Lower bounds from spin-reflection positivity for an acyclic C₁₁H₁₃ radical in the Pariser–Parr–Pople model

The molecule is C₁₁H₁₃, with the SMILES [CH2]C=C(C=C)C=CC=CC=C. Its 11 carbons, numbered in that order, have one π orbital each, and the 10 bonds are 1–2–3–4–5, 6–7–8–9–10–11 and 3–6. The Hamiltonian is H = −t Σ hᵢⱼ + U Σ nᵢ↑nᵢ↓ + Σ Vᵢⱼ(nᵢ − 1)(nⱼ − 1), where hᵢⱼ = Σσ (c†ᵢσ cⱼσ + h.c.) hops along a bond. Here t = 2.4 eV and U = 11.26 eV. The geometry is idealized as flat, with bonds of 1.4 Å and 120° angles; 1–2–3–4, 6–3–4–5, 2–3–6–7, 3–6–7–8, 6–7–8–9, 7–8–9–10 and 8–9–10–11 are trans. The last sum has each pair of atoms once. At r Å apart, Vᵢⱼ is Ohno's form U/√(1 + (Ur/14.4)²) rounded to 0.01 eV, which at the shortest distances gives 7.59 eV at 1.40 Å, 5.25 eV at 2.425 Å and 4.68 eV at 2.80 Å.

E(M) is the lowest energy of this finite lattice model with 11 π electrons and Sᶻ = M, that is, with total spin at least M. We certify these energies and the spin gap.

Bounds are rounded outwards (lower ones down, upper ones up), unless marked ≈. Differences and percentages come from the printed numbers, and errors marked < are rounded up.

Atoms 1, 3, 5, 7, 9 and 11 form one sublattice, against five in the other, and we start from half the difference, M = 1/2. Exchange particles and holes for the down spins, with a sign on one sublattice. A state becomes a 462×462 matrix W, indexed by the occupations a of six up electrons and b of six down holes. H acts as L(W) = TW + WT + D∘W, where T is the spinless hopping, ∘ multiplies entries, and D(a, b) = ½Σᵢⱼ Vᵢⱼ(aᵢ − bᵢ)(aⱼ − bⱼ) with Vᵢᵢ = 11.26 eV. Moving one electron from atom 1 to 2 costs D = 11.26 − 7.59 = 3.67 eV. The matrix V has no eigenvalue below 1.87 eV, so the cross term −a·Vb is minus a Gram matrix.

Replacing a Hermitian W by |W| can't raise that term and changes no other, so some lowest state has W₀ ⪰ 0 (Lieb). If W ≻ 0 and L(W) ⪰ eW, then E(1/2) tr(W₀W) = tr(W₀L(W)) ≥ e tr(W₀W). This matrix form of Barta's bound needs only 462×462 factorizations for 213,444 amplitudes. The Hückel levels are ±4.927, ±4.157, ±2.901, ±2.400, ±1.368 and 0 eV. W = 1 has L(W) = 2T, so the lowest six give e ≈ 2×(−15.753) = −31.506 eV. The best determinant found gives −20.61183 eV and a converged Lanczos vector −22.08368 eV. Errors below are measured from the latter, as shares of the correlation energy between the two, 1.47185 eV.

The matrix exp(−βT) is a projected spin-density-wave state, and multiplying its entries by exp(−gD), a Jastrow factor, keeps it positive (β and g are in 1/eV). With tr W² = 1 and δ = 10⁻⁷ added to the diagonal, the largest e and the Rayleigh quotient bracket E(1/2) (a dash is below −100):

β | g = 0 | g = 0.02 | g = 0.05 | g = 0.07 | g = 0.1
0.3 | [−27.9, −19.7] | [−24.2, −19.4] | [−24.0, −18.8] | [−24.3, −18.3] | [−24.8, −17.4]
0.5 | [–, −20.9] | [−65, −21.17] | [−25.5, −21.24] | [−23.02, −21.11] | [−23.5, −20.6]
0.7 | [–, −20.7] | [–, −21.25] | [−41, −21.66] | [−25.5, −21.75] | [−23.3, −21.62]
1.5 | [–, −20.0] | [–, −20.7] | [−69, −21.44] | [−50, −21.73] | [−38, −21.89]
3 | [–, −19.7] | [–, −20.5] | [−91, −21.26] | [−83, −21.58] | [−90, −21.79]
10 | [–, −19.7] | [–, −20.4] | [–, −21.23] | [–, −21.55] | [–, −21.77]

The best lower bound here, at β = 0.5 and g = 0.07, errs by 64%, and the best upper bound, at β = 1.5 and g = 0.1, by 13%. The latter state's own lower bound is worse than that of W = 1. Lanczos vectors grown from W = 1 needn't be positive, so δ is tuned for their lower bounds.

steps | least eigenvalue of W | δ | E(1/2) ≥ | error | E(1/2) ≤ | error
4 | −0.04 | 0.1 | −26.25 | 283% | −17.764 | 293%
8 | −0.01 | 0.1 | −23.54 | 99% | −21.658 | 29%
12 | −0.007 | 0.1 | −25.13 | 207% | −22.036 | 3.2%
16 | −8×10⁻⁴ | 0.01 | −24.01 | 131% | −22.0799 | 0.26%
24 | −6×10⁻⁵ | 3×10⁻⁴ | −22.24 | 11% | −22.08364 | 0.0027%
32 | −10⁻⁵ | 10⁻⁴ | −22.136 | 3.6% | −22.08368 | <0.0007%

After 105 Lanczos steps, W's eigenvalues begin 0.898, 0.232, 0.181, 0.165 and 0.144, and 10 of the 462 are below 10⁻⁷. With δ = 10⁻⁹ it proves −22.08369 ≤ E(1/2) ≤ −22.08368 eV, in 3.0 s. Other sectors go the same way.

M | size of W | free electrons | E(M) ≥ | E(M) ≤ | E(M) − E(M − 1)
1/2 | 462 | −31.506 | −22.0837 | −22.0836 | –
3/2 | 330 | −28.770 | −19.9826 | −19.9825 | [2.1010, 2.1012]
5/2 | 165 | −23.970 | −16.6089 | −16.6088 | [3.3736, 3.3738]
7/2 | 55 | −18.168 | −12.4158 | −12.4157 | [4.1930, 4.1932]
9/2 | 11 | −9.854 | −6.7176 | −6.7175 | [5.6981, 5.6983]
11/2 | 1 | 0.000 | 0.0000 | 0.0000 | [6.7175, 6.7176]

So the ground state is a doublet, and the lowest state of higher spin is 2.1010 to 2.1012 eV above it, against 2.736 eV for free electrons.